The curvature of the energy in N for atoms coupled to cavities on an open chain of three sites

The bonds ⟨ij⟩ are 1–2, 2–3. N bosonic excitations hop by −Σ t(bᵢ†bⱼ + bⱼ†bᵢ). On sites 1 and 3 a two-level atom holds at most one, at energy δ, and elsewhere a cavity holds any number, at energy 0. With E(N) the lowest eigenvalue, is G = E(N + 1) + E(N − 1) − 2E(N) positive?
  (a) N = 4; t = 1; δ = −1
  (b) N = 4; t = 1; δ = −3
  (c) N = 4; t = 2; δ = −3

Bounds are rounded outwards (lower ones down, upper ones up). Percentages come from the rounded numbers as printed.

(a) Take N = 3. Use the symmetric wavefunction ψ of the N positions, labelled by the sites' occupations. A hop from a site with n bosons then carries a factor n. No off-diagonal element is positive, so by Perron–Frobenius some ground state is nonnegative and has every symmetry. Up to the site permutation (1 3), the amplitudes (with their weights) are ψ₁ on 120 (6), ψ₂ on 111 (6), ψ₃ on 030 (1). The weight w counts the configurations that share an amplitude, times N!/Π nᵢ!. H is symmetric for the squared norm Σ wψ², and ⟨H⟩ = Σ wψ(Hψ)/Σ wψ². On the amplitudes, H acts as
  (Hψ)₁ = −ψ₁ − 2ψ₂ − ψ₃
  (Hψ)₂ = −2ψ₁ − 2ψ₂
  (Hψ)₃ = −6ψ₁
For any positive ψ, the lowest level is a weighted average of the entry-by-entry ratios Hψ/ψ, as the overlap of ψ with that nonnegative ground state shows. So the least ratio is a lower bound (Barta), while ⟨H⟩ is an upper bound. ψ = (19, 17, 27) gives Hψ = (−80, −72, −114), with ratios of about −4.21, −4.24, −4.22. The least gives E(3) ≥ −72/17 ≥ −4.2353, and ⟨H⟩ = (−9120 − 7344 − 3078)/(2166 + 1734 + 729) = −6514/1543 ≤ −4.2216.

Take N = 4. The amplitudes (with their weights) are ψ₁ on 130 (8), ψ₂ on 121 (12), ψ₃ on 040 (1). Now
  (Hψ)₁ = −ψ₁ − 3ψ₂ − ψ₃
  (Hψ)₂ = −2ψ₁ − 2ψ₂
  (Hψ)₃ = −8ψ₁
ψ = (21, 15, 35) gives Hψ = (−101, −72, −168), with ratios of about −4.81, −4.8, −4.8. The least gives E(4) ≥ −101/21 ≥ −4.8096, and ⟨H⟩ = (−16968 − 12960 − 5880)/(3528 + 2700 + 1225) ≤ −4.8045.

Take N = 5. The amplitudes (with their weights) are ψ₁ on 140 (10), ψ₂ on 131 (20), ψ₃ on 050 (1). Now
  (Hψ)₁ = −ψ₁ − 4ψ₂ − ψ₃
  (Hψ)₂ = −2ψ₁ − 2ψ₂
  (Hψ)₃ = −10ψ₁
ψ = (10, 6, 19) gives Hψ = (−53, −32, −100), with ratios of about −5.3, −5.33, −5.26. The least gives E(5) ≥ −16/3 ≥ −5.3334, and ⟨H⟩ = (−5300 − 3840 − 1900)/(1000 + 720 + 361) ≤ −5.3051.

Hence G ≥ −5.3334 − 4.2353 − 2·(−4.8045) = 0.0403 and G ≤ −5.3051 − 4.2216 − 2·(−4.8096) = 0.0925, a range of 64% of the uncertified numerical value 0.0821. So G > 0, and at any chemical potential μ strictly between −0.5692 and −0.5289, E − μN is lower at N = 4 than at 3 or 5.

(b) Take N = 3. Up to the site permutation (1 3), the amplitudes (with their weights) are ψ₁ on 120 (6), ψ₂ on 111 (6), ψ₃ on 030 (1). Now
  (Hψ)₁ = −3ψ₁ − 2ψ₂ − ψ₃
  (Hψ)₂ = −2ψ₁ − 6ψ₂
  (Hψ)₃ = −6ψ₁
ψ = (6, 10, 5) gives Hψ = (−43, −72, −36), with ratios of about −7.17, −7.2, −7.2. The least gives E(3) ≥ −36/5 = −7.2, and ⟨H⟩ = (−1548 − 4320 − 180)/(216 + 600 + 25) = −6048/841 ≤ −7.1914.

Take N = 4. The amplitudes (with their weights) are ψ₁ on 130 (8), ψ₂ on 121 (12), ψ₃ on 040 (1). Now
  (Hψ)₁ = −3ψ₁ − 3ψ₂ − ψ₃
  (Hψ)₂ = −2ψ₁ − 6ψ₂
  (Hψ)₃ = −8ψ₁
ψ = (15, 18, 16) gives Hψ = (−115, −138, −120), with ratios of about −7.67, −7.67, −7.5. The least gives E(4) ≥ −23/3 ≥ −7.6667, and ⟨H⟩ = (−13800 − 29808 − 1920)/(1800 + 3888 + 256) = −5691/743 ≤ −7.6594.

Take N = 5. The amplitudes (with their weights) are ψ₁ on 140 (10), ψ₂ on 131 (20), ψ₃ on 050 (1). Now
  (Hψ)₁ = −3ψ₁ − 4ψ₂ − ψ₃
  (Hψ)₂ = −2ψ₁ − 6ψ₂
  (Hψ)₃ = −10ψ₁
ψ = (25, 24, 31) gives Hψ = (−202, −194, −250), with ratios of about −8.08, −8.08, −8.06. The least gives E(5) ≥ −97/12 ≥ −8.0834, and ⟨H⟩ = (−50500 − 93120 − 7750)/(6250 + 11520 + 961) ≤ −8.0812.

Hence G ≥ −8.0834 − 7.2 − 2·(−7.6594) = 0.0354 and G ≤ −8.0812 − 7.1914 − 2·(−7.6667) = 0.0608, a range of 55% of the numerical value 0.0466. So G > 0, and at any chemical potential μ strictly between −0.4594 and −0.424, E − μN is lower at N = 4 than at 3 or 5.

(c) Take N = 3. Up to the site permutation (1 3), the amplitudes (with their weights) are ψ₁ on 120 (6), ψ₂ on 111 (6), ψ₃ on 030 (1). Now
  (Hψ)₁ = −3ψ₁ − 4ψ₂ − 2ψ₃
  (Hψ)₂ = −4ψ₁ − 6ψ₂
  (Hψ)₃ = −12ψ₁
ψ = (30, 32, 37) gives Hψ = (−292, −312, −360), with ratios of about −9.73, −9.75, −9.73. The least gives E(3) ≥ −39/4 = −9.75, and ⟨H⟩ = (−52560 − 59904 − 13320)/(5400 + 6144 + 1369) ≤ −9.7408.

Take N = 4. The amplitudes (with their weights) are ψ₁ on 130 (8), ψ₂ on 121 (12), ψ₃ on 040 (1). Now
  (Hψ)₁ = −3ψ₁ − 6ψ₂ − 2ψ₃
  (Hψ)₂ = −4ψ₁ − 6ψ₂
  (Hψ)₃ = −16ψ₁
ψ = (17, 14, 25) gives Hψ = (−185, −152, −272), with ratios of about −10.88, −10.86, −10.88. The least gives E(4) ≥ −185/17 ≥ −10.8824, and ⟨H⟩ = (−25160 − 25536 − 6800)/(2312 + 2352 + 625) ≤ −10.8708.

Take N = 5. The amplitudes (with their weights) are ψ₁ on 140 (10), ψ₂ on 131 (20), ψ₃ on 050 (1). Now
  (Hψ)₁ = −3ψ₁ − 8ψ₂ − 2ψ₃
  (Hψ)₂ = −4ψ₁ − 6ψ₂
  (Hψ)₃ = −20ψ₁
ψ = (16, 11, 27) gives Hψ = (−190, −130, −320), with ratios of about −11.875, −11.82, −11.85. The least gives E(5) ≥ −95/8 = −11.875, and ⟨H⟩ = (−30400 − 28600 − 8640)/(2560 + 2420 + 729) ≤ −11.8479.

Hence G ≥ −11.875 − 9.75 − 2·(−10.8708) = 0.1166 and G ≤ −11.8479 − 9.7408 − 2·(−10.8824) = 0.1761, a range of 39% of the numerical value 0.153. So G > 0, and at any chemical potential μ strictly between −1.1208 and −1.0042, E − μN is lower at N = 4 than at 3 or 5.